From DQG towards DQG+T1+T2, one inequality at a time: maleimide (C₄H₃NO₂), (8e, 7o)

The model geometry is planar C2v, with these bond lengths in Å: C1–O1, C4–O2 1.20; C1–C2, C3–C4 1.49; C1–N, C4–N 1.38; C2–C3 1.33; C2–H1, C3–H2 1.07; N–H3 1.01. Angles: C4–N–C1 112°, O1–C1–N 126°, H1–C2–C1 122°. H is the Coulomb Hamiltonian of 8 electrons in the 7 natural orbitals of a ¹A₁ CASSCF/6-31G solution, with 21 inner orbitals (12 a₁, 9 b₂) kept full. This finite model is defined by its integrals in double precision, and its lower bounds say nothing about the continuum.

Orbitals (C2v labels; main atomic weights):
1 (b₁): π(C–N); N 2p 78%, C1/C4 2p 21%
2 (a₂): π(C–O); O 2p 58%, C1/C4 2p 41%
3 (b₁): π(C–O, C–C); O 2p 37%, C2/C3 2p 36%
4 (b₁): π(C2–C3); C2/C3 2p 59%, O 2p 38%
5 (a₂): mixed π; C2/C3 2p 48%, O 2p 28%
6 (a₂): π*(C–C); C2/C3 2p 50%, C1/C4 2p 34%
7 (b₁): π*(C–O, C–N); C1/C4 2p 54%, O 2p 24%

The determinant Φ with occupations |2222000⟩ lies at −357.2307 hartree. E is H's lowest singlet eigenvalue, in millihartree (mEh) from there, and −E will be called the correlation energy. Starting from the DQG lower bound, how much does each short violated inequality of type T1 or T2 buy?

Energy bounds are rounded outwards (lower ones down, upper ones up). The gaps and percentages that follow come from the printed numbers.

⟨H⟩ is linear in the one- and two-electron density matrices (the moments), so its minimum under conditions that every state obeys is a lower bound, here certified in interval arithmetic. The minimizing moments are called the optimum. With annihilators a, occupations n = a†a and their total N, ⟨B†B⟩ ≥ 0 for any linear combination B of monomials aa (D), a†a† (Q) or a†a (G). For aaa (T1) or a†aa (T2), the three-electron terms cancel in ⟨B†B + BB†⟩ ≥ 0. The moments are spin-invariant, and obey the sum rules ⟨X(N − 8)⟩ = ⟨XS_z⟩ = 0 for X = 1 or a†a.

Full CI (254 ¹A₁ functions) gives a state Ψ with the leading weights |2222000⟩ 0.882, |2211110⟩ 0.024, |2220200⟩ 0.023, |2121101⟩ 0.012, |2112101⟩ 0.0097, |2112011⟩ 0.0062 and occupations 1.997, 1.936, 1.931, 1.891, 0.128, 0.061, 0.056. Ψ proves E ≤ −101.7079 and is numerically exact, so a lower bound's gap to that is its own slack. DQG gives E ≥ −108.12, a gap of 6.3% of the correlation energy, and DQG+T1+T2 gives E ≥ −101.8166 (0.11%, in 1.3 s). Each step below finds a few monomials that expose a violation in the last optimum, imposes the condition on all their combinations (a small block of its matrix), and minimizes again. Progress is given as a share of the way from DQG to DQG+T1+T2. Moments are uncertified, and those of the DQG optimum include the occupations 1.991, 1.934, 1.928, 1.881, 0.145, 0.063, 0.058.

Step 1. The optimum violates T2 on orbitals 5 [mixed π], 6 [π*(C–C)] and 7 [π*(C–O, C–N)]. Take B₁ = a†₇↓a₆↑a₅↑ and B₂ = a†₆↓a₇↑a₅↑ (braces are anticommutators).
rounded mean of | Ψ | DQG
{B₁†, B₁} = n₅↑n₆↑(1−n₇↓) + (1−n₅↑)(1−n₆↑)n₇↓ = n₇↓ + n₅↑n₆↑ − n₅↑n₇↓ − n₆↑n₇↓ | 0.011 | 0.001
{B₂†, B₂} = n₅↑(1−n₆↓)n₇↑ + (1−n₅↑)n₆↓(1−n₇↑) | 0.009 | 0.000
{B₁†, B₂} = −[n₅↑ + (1−n₅↑)]a†₆↑a†₆↓a₇↓a₇↑ = −a†₆↑a†₆↓a₇↓a₇↑ | −0.006 | −0.007
In the last column B₂ has a mean square of about zero, which by Cauchy–Schwarz leaves no room for such a cross term. For B = B₁ + B₂, ⟨B†B + BB†⟩ = 0.001 + 0.000 − 2×0.007 = −0.013, against 0.008 in Ψ. Then E ≥ −107.85, up by 0.27, and 4.3% of the way.

Step 2. The optimum violates T2 on orbitals 5 [mixed π], 6 [π*(C–C)] and 7 [π*(C–O, C–N)]. Take B₁ = a†₇↓a₇↑a₆↑ and B₂ = a†₆↓a₆↑a₅↑.
rounded mean of | Ψ | after step 1
{B₁†, B₁} = n₆↑n₇↑(1−n₇↓) + (1−n₆↑)(1−n₇↑)n₇↓ = n₇↓ + n₆↑n₇↑ − n₆↑n₇↓ − n₇↑n₇↓ | 0.011 | 0.010
{B₂†, B₂} = n₅↑n₆↑(1−n₆↓) + (1−n₅↑)(1−n₆↑)n₆↓ | 0.006 | 0.000
{B₁†, B₂} = −[n₆↑ + (1−n₆↑)]a†₆↓a†₇↑a₇↓a₅↑ = −a†₆↓a†₇↑a₇↓a₅↑ | −0.007 | −0.007
In the last column B₂ has a mean square of about zero, which by Cauchy–Schwarz leaves no room for such a cross term. For B = B₁ + 2B₂, ⟨B†B + BB†⟩ = 0.010 + 4×0.000 − 4×0.007 = −0.018, against 0.007 in Ψ. Then E ≥ −107.68, up by 0.17, and 7.0% of the way.

Step 3. The optimum violates T1 on orbitals 2 [π(C–O)], 3 [π(C–O, C–C)], 4 [π(C2–C3)], 6 [π*(C–C)] and 7 [π*(C–O, C–N)]. Take B₁ = a₇↑a₄↑a₂↑ and B₂ = a₆↑a₄↑a₃↑.
rounded mean of | Ψ | after step 2
{B₁†, B₁} = n₂↑n₄↑n₇↑ + (1−n₂↑)(1−n₄↑)(1−n₇↑) = 1 − n₂↑ − n₄↑ − n₇↑ + n₂↑n₄↑ + n₂↑n₇↑ + n₄↑n₇↑ | 0.0085 | 0.0073
{B₂†, B₂} = n₃↑n₄↑n₆↑ + (1−n₃↑)(1−n₄↑)(1−n₆↑) | 0.0066 | 0.0056
{B₁†, B₂} = [n₄↑ + (1−n₄↑)]a†₂↑a†₇↑a₆↑a₃↑ = a†₂↑a†₇↑a₆↑a₃↑ | −0.0069 | −0.0089
In the last column the cross term's size exceeds the Cauchy–Schwarz limit √(0.0073×0.0056) = 0.0064. For B = B₁ + B₂, ⟨B†B + BB†⟩ = 0.0073 + 0.0056 − 2×0.0089 = −0.0049, against 0.0013 in Ψ. Then E ≥ −107.61, up by 0.07, and 8.1% of the way.

Step 4. The optimum violates T1 on orbitals 2 [π(C–O)], 3 [π(C–O, C–C)], 4 [π(C2–C3)], 5 [mixed π] and 6 [π*(C–C)]. Take B₁ = a₅↑a₃↑a₂↑ and B₂ = a₆↑a₄↑a₂↑.
rounded mean of | Ψ | after step 3
{B₁†, B₁} = n₂↑n₃↑n₅↑ + (1−n₂↑)(1−n₃↑)(1−n₅↑) = 1 − n₂↑ − n₃↑ − n₅↑ + n₂↑n₃↑ + n₂↑n₅↑ + n₃↑n₅↑ | 0.0331 | 0.0376
{B₂†, B₂} = n₂↑n₄↑n₆↑ + (1−n₂↑)(1−n₄↑)(1−n₆↑) | 0.0105 | 0.0058
{B₁†, B₂} = [n₂↑ + (1−n₂↑)]a†₃↑a†₅↑a₆↑a₄↑ = a†₃↑a†₅↑a₆↑a₄↑ | 0.0175 | 0.0182
In the last column the cross term's size exceeds the Cauchy–Schwarz limit √(0.0376×0.0058) = 0.0148. For B = B₁ − 2B₂, ⟨B†B + BB†⟩ = 0.0376 + 4×0.0058 − 4×0.0182 = −0.0120, against 0.0051 in Ψ. Then E ≥ −107.56, up by 0.05, and 8.9% of the way.

Step 5. The optimum violates T2 on orbitals 5 [mixed π], 6 [π*(C–C)] and 7 [π*(C–O, C–N)]. Take B₁ = a†₆↓a₇↑a₆↑, B₂ = a†₆↓a₇↑a₅↑ and B₃ = a†₇↓a₆↑a₅↑.
rounded mean of | Ψ | after step 4
{B₁†, B₁} = n₆↑(1−n₆↓)n₇↑ + (1−n₆↑)n₆↓(1−n₇↑) = n₆↓ − n₆↑n₆↓ + n₆↑n₇↑ − n₆↓n₇↑ | 0.0160 | 0.0136
{B₂†, B₂} = n₅↑(1−n₆↓)n₇↑ + (1−n₅↑)n₆↓(1−n₇↑) | 0.0090 | 0.0065
{B₃†, B₃} = n₅↑n₆↑(1−n₇↓) + (1−n₅↑)(1−n₆↑)n₇↓ | 0.0114 | 0.0062
{B₁†, B₂} = [(1−n₆↓)n₇↑ − n₆↓(1−n₇↑)]a†₆↑a₅↑ = −(n₆↓ − n₇↑)a†₆↑a₅↑ | −0.0030 | −0.0034
{B₁†, B₃} = [n₆↑ + (1−n₆↑)]a†₇↑a†₇↓a₆↓a₅↑ = a†₇↑a†₇↓a₆↓a₅↑ | −0.0068 | −0.0047
{B₂†, B₃} = −[n₅↑ + (1−n₅↑)]a†₇↑a†₇↓a₆↓a₆↑ = −a†₇↑a†₇↓a₆↓a₆↑ | −0.0059 | −0.0064
For B = B₁ + 2B₂ + 2B₃, the last column gives ⟨B†B + BB†⟩ = 0.0136 + 4×0.0065 + 4×0.0062 − 4×0.0034 − 4×0.0047 − 8×0.0064 = −0.0192, against 0.0112 in Ψ. Then E ≥ −107.41, up by 0.15, and 11% of the way.

Step 6. The optimum violates T1 on orbitals 3 [π(C–O, C–C)], 4 [π(C2–C3)], 5 [mixed π] and 6 [π*(C–C)]. Take B₁ = a₆↑a₅↑a₃↓ and B₂ = a₆↑a₅↑a₄↓.
rounded mean of | Ψ | after step 5
{B₁†, B₁} = n₃↓n₅↑n₆↑ + (1−n₃↓)(1−n₅↑)(1−n₆↑) = 1 − n₃↓ − n₅↑ − n₆↑ + n₃↓n₅↑ + n₃↓n₆↑ + n₅↑n₆↑ | 0.0075 | 0.0089
{B₂†, B₂} = n₄↓n₅↑n₆↑ + (1−n₄↓)(1−n₅↑)(1−n₆↑) | 0.0060 | 0.0027
{B₁†, B₂} = [n₅↑n₆↑ − (1−n₅↑)(1−n₆↑)]a†₃↓a₄↓ = −(1 − n₅↑ − n₆↑)a†₃↓a₄↓ | 0.0059 | 0.0057
In the last column the cross term's size exceeds the Cauchy–Schwarz limit √(0.0089×0.0027) = 0.0049. For B = B₁ − 2B₂, ⟨B†B + BB†⟩ = 0.0089 + 4×0.0027 − 4×0.0057 = −0.0031, against 0.0079 in Ψ. Then E ≥ −107.40, up by 0.01, and 11% of the way.

Step 7. The optimum violates T1 on orbitals 2 [π(C–O)], 3 [π(C–O, C–C)], 4 [π(C2–C3)], 6 [π*(C–C)] and 7 [π*(C–O, C–N)]. Take B₁ = a₆↓a₄↑a₂↑ and B₂ = a₇↓a₄↑a₃↑.
rounded mean of | Ψ | after step 6
{B₁†, B₁} = n₂↑n₄↑n₆↓ + (1−n₂↑)(1−n₄↑)(1−n₆↓) = 1 − n₂↑ − n₄↑ − n₆↓ + n₂↑n₄↑ + n₂↑n₆↓ + n₄↑n₆↓ | 0.0122 | 0.0107
{B₂†, B₂} = n₃↑n₄↑n₇↓ + (1−n₃↑)(1−n₄↑)(1−n₇↓) | 0.0150 | 0.0106
{B₁†, B₂} = [n₄↑ + (1−n₄↑)]a†₂↑a†₆↓a₇↓a₃↑ = a†₂↑a†₆↓a₇↓a₃↑ | −0.0097 | −0.0114
In the last column the cross term's size exceeds the Cauchy–Schwarz limit √(0.0107×0.0106) = 0.0106. For B = B₁ + B₂, ⟨B†B + BB†⟩ = 0.0107 + 0.0106 − 2×0.0114 = −0.0015, against 0.0078 in Ψ. Then E ≥ −107.40, with no visible gain.

Step 8. The optimum violates T1 on orbitals 2 [π(C–O)], 3 [π(C–O, C–C)], 4 [π(C2–C3)], 6 [π*(C–C)] and 7 [π*(C–O, C–N)]. Take B₁ = a₇↓a₄↑a₃↑, B₂ = a₆↓a₄↑a₂↑ and B₃ = a₆↓a₃↑a₂↑.
rounded mean of | Ψ | after step 7
{B₁†, B₁} = n₃↑n₄↑n₇↓ + (1−n₃↑)(1−n₄↑)(1−n₇↓) = 1 − n₃↑ − n₄↑ − n₇↓ + n₃↑n₄↑ + n₃↑n₇↓ + n₄↑n₇↓ | 0.0150 | 0.0115
{B₂†, B₂} = n₂↑n₄↑n₆↓ + (1−n₂↑)(1−n₄↑)(1−n₆↓) | 0.0122 | 0.0109
{B₃†, B₃} = n₂↑n₃↑n₆↓ + (1−n₂↑)(1−n₃↑)(1−n₆↓) | 0.0121 | 0.0078
{B₁†, B₂} = [n₄↑ + (1−n₄↑)]a†₃↑a†₇↓a₆↓a₂↑ = a†₃↑a†₇↓a₆↓a₂↑ | −0.0097 | −0.0112
{B₁†, B₃} = −[n₃↑ + (1−n₃↑)]a†₄↑a†₇↓a₆↓a₂↑ = −a†₄↑a†₇↓a₆↓a₂↑ | 0.0045 | 0.0017
{B₂†, B₃} = [n₂↑n₆↓ − (1−n₂↑)(1−n₆↓)]a†₄↑a₃↑ = −(1 − n₂↑ − n₆↓)a†₄↑a₃↑ | 0.0035 | 0.0028
For B = 2B₁ + 2B₂ − B₃, the last column gives ⟨B†B + BB†⟩ = 4×0.0115 + 4×0.0109 + 0.0078 − 8×0.0112 − 4×0.0017 − 4×0.0028 = −0.0102, against 0.0113 in Ψ. Then E ≥ −107.36, up by 0.04, and 12% of the way.

Some later steps, taken in the same way:
step | type | the block's lowest eigenvalue | E ≥ | of the way | gap over −E
10 | T2 | −0.0011 | −107.32 | 13% | 5.5%
15 | T1 | −0.00044 | −107.17 | 15% | 5.4%
20 | T1 | −0.00067 | −107.04 | 17% | 5.2%
30 | T2 | −0.00025 | −106.92 | 19% | 5.1%
40 | T2 | −0.000035 | −106.91 | 19% | 5.1%

At step 10, withdrawing the block of step 1, 2, 3, 4, 5, 6, 7 or 8 would cost under 0.01, 0.06, 0.10, 0.01, 0.12, 0.02, under 0.01 or 0.06 mEh. After step 40, the whole matrices still have an eigenvalue of −0.0050 in T1 and −0.0093 in T2.